A Schur complement for atoms coupled to cavities on a triangle with three tails

The bonds ⟨ij⟩ are 1–2, 1–3, 1–4, 2–3, 2–5, 3–6. N bosonic excitations hop by −Σ t(bᵢ†bⱼ + bⱼ†bᵢ). On sites 4, 5 and 6 a two-level atom holds at most one, at energy δ, and elsewhere a cavity holds any number, at energy 0. Enclose the lowest eigenvalue E₀ for
  (a) N = 3; t = 1; δ = 0
  (b) N = 3; t = 1; δ = −4
  (c) N = 3; t = 2; δ = 1

Bounds, including intermediate ones, are rounded outwards (lower ones down, upper ones up). Percentages come from the rounded numbers as printed.

(a) Use the symmetric wavefunction ψ of the N positions, labelled by the sites' occupations. A hop from a site with n bosons then carries a factor n. No off-diagonal element is positive, so by Perron–Frobenius some ground state is nonnegative and has every symmetry. Up to the site permutations (1 2 3)(4 5 6) and (1 2)(4 5), the amplitudes (with their weights) are ψ₁ on 300000 (3), ψ₂ on 210000 (18), ψ₃ on 200100 (9), ψ₄ on 200010 (18), ψ₅ on 111000 (6), ψ₆ on 110100 (36), ψ₇ on 110001 (18), ψ₈ on 100110 (36), ψ₉ on 100011 (18), ψ₁₀ on 000111 (6). The weight w counts the configurations that share an amplitude, times N!/Π nᵢ!. H is symmetric for the squared norm Σ wψ², and ⟨H⟩ = Σ wψ(Hψ)/Σ wψ². On the amplitudes, H acts as
  (Hψ)₁ = −6ψ₂ − 3ψ₃
  (Hψ)₂ = −ψ₁ − 3ψ₂ − ψ₄ − 2ψ₅ − 2ψ₆
  (Hψ)₃ = −ψ₁ − 4ψ₆
  (Hψ)₄ = −ψ₂ − 2ψ₆ − 2ψ₇ − 2ψ₈
  (Hψ)₅ = −6ψ₂ − 3ψ₇
  (Hψ)₆ = −ψ₂ − ψ₃ − ψ₄ − ψ₆ − ψ₇ − ψ₈
  (Hψ)₇ = −2ψ₄ − ψ₅ − 2ψ₆ − 2ψ₉
  (Hψ)₈ = −ψ₄ − ψ₆ − ψ₈ − ψ₉
  (Hψ)₉ = −2ψ₇ − 2ψ₈ − ψ₁₀
  (Hψ)₁₀ = −3ψ₉

Single out ψ₂, which has the lowest diagonal entry. Call its index a, and write Hₐₖ for the coefficient of ψₖ in (Hψ)ₐ. The block Q of the other amplitudes has no positive off-diagonal element. So for any positive vector u, it exceeds the diagonal matrix of the ratios dₖ = (Qu)ₖ/uₖ by a sum of squares. Eliminating those amplitudes then proves H ≥ E, if E is below every dₖ and Σₖ HₐₖHₖₐ/(dₖ − E) ≤ Hₐₐ − E. With u = (1, …, 1) the ratios are −3, −5, −6, −3, −5, −7, −4, −5, −3, and E = −7.96 passes:
  6/(−3 + 7.96) + 1/(−6 + 7.96) + 12/(−3 + 7.96) + 2/(−5 + 7.96) ≤ 4.8150 ≤ −3 + 7.96 = 4.96.

For an upper bound, ψ = (13, 13, 4, 5, 13, 5, 5, 2, 2, 1) has Hψ = (−90, −93, −33, −37, −93, −34, −37, −14, −15, −6) and ⟨H⟩ = (−3510 − 21762 − 1188 − 3330 − 7254 − 6120 − 3330 − 1008 − 540 − 36)/(507 + 3042 + 144 + 450 + 1014 + 900 + 450 + 144 + 72 + 6) ≤ −7.1448. Second-order perturbation theory, Hₐₐ − Σₖ HₐₖHₖₐ/(Hₖₖ − Hₐₐ), gives −3 − 2 − 1/3 − 4 − 1 ≈ −10.333, provably too low.

Hence −7.96 ≤ E₀ ≤ −7.1448, a gap of 11% of the trial energy's depth below the best unsymmetrized configuration (at 0). Numerically (uncertified) E₀ ≈ −7.1513, so the lower bound has over 99% of the slack.

(b) Now
  (Hψ)₁ = −6ψ₂ − 3ψ₃
  (Hψ)₂ = −ψ₁ − 3ψ₂ − ψ₄ − 2ψ₅ − 2ψ₆
  (Hψ)₃ = −ψ₁ − 4ψ₃ − 4ψ₆
  (Hψ)₄ = −ψ₂ − 4ψ₄ − 2ψ₆ − 2ψ₇ − 2ψ₈
  (Hψ)₅ = −6ψ₂ − 3ψ₇
  (Hψ)₆ = −ψ₂ − ψ₃ − ψ₄ − 5ψ₆ − ψ₇ − ψ₈
  (Hψ)₇ = −2ψ₄ − ψ₅ − 2ψ₆ − 4ψ₇ − 2ψ₉
  (Hψ)₈ = −ψ₄ − ψ₆ − 9ψ₈ − ψ₉
  (Hψ)₉ = −2ψ₇ − 2ψ₈ − 8ψ₉ − ψ₁₀
  (Hψ)₁₀ = −3ψ₉ − 12ψ₁₀

Single out ψ₁₀. With u = (1, …, 1) the ratios are −9, −9, −9, −11, −9, −10, −11, −12, −12, and E = −13.75 passes:
  3/(−12 + 13.75) ≤ 1.7143 ≤ −12 + 13.75 = 1.75.

With u = (2, 2, 2, 3, 2, 2, 4, 4, 10) the ratios are −9, −19/2, −9, −34/3, −12, −25/2, −12, −51/4, −48/5, and E = −12.91 passes:
  3/(−48/5 + 12.91) ≤ 0.9064 ≤ −12 + 12.91 = 0.91.

For an upper bound, ψ = (0, 1, 1, 2, 1, 1, 3, 3, 8, 30) has Hψ = (−9, −9, −8, −23, −15, −15, −35, −38, −106, −384) and ⟨H⟩ = (−162 − 72 − 828 − 90 − 540 − 1890 − 4104 − 15264 − 69120)/(18 + 9 + 72 + 6 + 36 + 162 + 324 + 1152 + 5400) ≤ −12.8249. Second-order perturbation theory gives −12 − 3/4 = −12.75, provably too high.

Hence −12.91 ≤ E₀ ≤ −12.8249, a gap of 10% of the trial energy's depth below the best unsymmetrized configuration (at −12). Numerically E₀ ≈ −12.8443, so the lower bound has 77% of the slack.

(c) Now
  (Hψ)₁ = −12ψ₂ − 6ψ₃
  (Hψ)₂ = −2ψ₁ − 6ψ₂ − 2ψ₄ − 4ψ₅ − 4ψ₆
  (Hψ)₃ = −2ψ₁ + ψ₃ − 8ψ₆
  (Hψ)₄ = −2ψ₂ + ψ₄ − 4ψ₆ − 4ψ₇ − 4ψ₈
  (Hψ)₅ = −12ψ₂ − 6ψ₇
  (Hψ)₆ = −2ψ₂ − 2ψ₃ − 2ψ₄ − ψ₆ − 2ψ₇ − 2ψ₈
  (Hψ)₇ = −4ψ₄ − 2ψ₅ − 4ψ₆ + ψ₇ − 4ψ₉
  (Hψ)₈ = −2ψ₄ − 2ψ₆ − 2ψ₉
  (Hψ)₉ = −4ψ₇ − 4ψ₈ + 2ψ₉ − 2ψ₁₀
  (Hψ)₁₀ = −6ψ₉ + 3ψ₁₀

Single out ψ₂. With u = (1, …, 1) the ratios are −6, −9, −11, −6, −9, −13, −6, −8, −3, and E = −15.69 passes:
  24/(−6 + 15.69) + 4/(−11 + 15.69) + 48/(−6 + 15.69) + 8/(−9 + 15.69) ≤ 9.4791 ≤ −6 + 15.69 = 9.69.

For an upper bound, ψ = (9, 9, 3, 3, 9, 3, 3, 1, 1, 0) has Hψ = (−126, −126, −39, −43, −126, −41, −43, −14, −14, −6) and ⟨H⟩ = (−3402 − 20412 − 1053 − 2322 − 6804 − 4428 − 2322 − 504 − 252)/(243 + 1458 + 81 + 162 + 486 + 324 + 162 + 36 + 18) = −1537/110 ≤ −13.9727. Second-order perturbation theory gives −6 − 4 − 4/7 − 8 − 8/5 ≈ −20.171, provably too low.

Hence −15.69 ≤ E₀ ≤ −13.9727, a gap of 12% of the trial energy's depth below the best unsymmetrized configuration (at 0). Numerically E₀ ≈ −13.9817, so the lower bound has over 99% of the slack.